An image state above a dielectric film in a pressing field

A film of thickness d = 5 and permittivity 1.5 lies on a substrate of permittivity 4.5, so v = 0.05/z + 0.12Σ (−0.1)ⁿ⁻¹/(z + 5n) over n ≥ 1. In atomic units H = −½ d²/dz² + V on the continuum z > 0, with a hard wall at 0 and V = −v + 0.0002z. Enclose E, the second level.

Bounds are rounded outwards (lower ones down, upper ones up), and coefficients so as to raise the parabola. Gaps and percentages come from the printed numbers.

Near 0, v ≈ 0.05/z + 0.02287, and far out v ≈ (7/44)/z − (60/121)/z². Since V ≥ −(7/44)/z, the Coulomb level with one node, n = 2, gives E ≥ −(7/44)²/(2·2²) = −49/15488. V is concave in z², so it lies below the parabola −0.003146 + 0.000004895z² that touches at z = 33. Its frequency is ω = √0.00000979, so E ≤ −0.003146 + 3.5ω ≤ 0.007806.

Some values, each from the unrounded v:
z | z·v | V | parabola
0.9 | 0.0674 | −0.0747 | −0.00314
3 | 0.0924 | −0.0302 | −0.00310
7 | 0.115 | −0.0151 | −0.00291
10 | 0.124 | −0.0104 | −0.00266
20 | 0.139 | −0.00293 | −0.00119
30 | 0.145 | 0.00118 | 0.00126
40 | 0.148 | 0.00430 | 0.00469
70 | 0.152 | 0.0118 | 0.0208
100 | 0.154 | 0.0185 | 0.0458

Temple's E ≥ ⟨H⟩ − variance/(ρ − ⟨H⟩) needs a floor ρ under all but two levels. Counting nodes in a staircase below V gives ρ = 0.01.

Lehmann's and Ritz's bounds from z (1 + (α − 0.05)z)exp(−αz), with a geometric sequence of α chosen afresh in each row. The moments (uncertified) are Ritz's, and the variance is that of the mixture with the highest Temple bound. Gaps are relative to the last ⟨v⟩.
functions | first α | ratio | ⟨z⟩ | ⟨v⟩ | variance | lower | upper | gap/⟨v⟩ | seconds, given the α
2 | 0.11 | 1.2 | 31.4 | 0.00664 | 1.6e-6 | 0.00471 | 0.00505 | 0.050 | 0.02
3 | 0.12 | 1.2 | 30.8 | 0.00666 | 5.5e-7 | 0.004871 | 0.004971 | 0.015 | 0.02
4 | 0.09 | 1.2 | 29.8 | 0.00674 | 4.7e-7 | 0.004888 | 0.004920 | 0.0047 | 0.02
6 | 0.08 | 1.2 | 29.4 | 0.00677 | 9.6e-8 | 0.0048979 | 0.0049003 | 3.5e-4 | 0.1
9 | 0.1 | 1.2 | 29.4 | 0.00678 | 4.9e-10 | 0.004899095 | 0.004899178 | 1.2e-5 | 0.04
13 | 0.08 | 1.2 | 29.4 | 0.00678 | 1.4e-11 | 0.0048991689 | 0.0048991714 | 3.7e-7 | 0.05

So 0.0048991689 ≤ E ≤ 0.0048991714. Half of the variance comes from z < 26 with two functions, and from z < 99 with 13. Relative to ⟨v⟩, the earlier lower bound falls short of the best upper one by 119% (Coulomb).

Varying d:
d | parabola | lower | upper
1.75 | 0.007557 | 0.0039580 | 0.0039585
3.5 | 0.007696 | 0.0045454 | 0.0045457
5 | 0.007806 | 0.0048991 | 0.0048992
7 | 0.007935 | 0.0052576 | 0.0052578
14 | 0.0083 | 0.0060399 | 0.0060402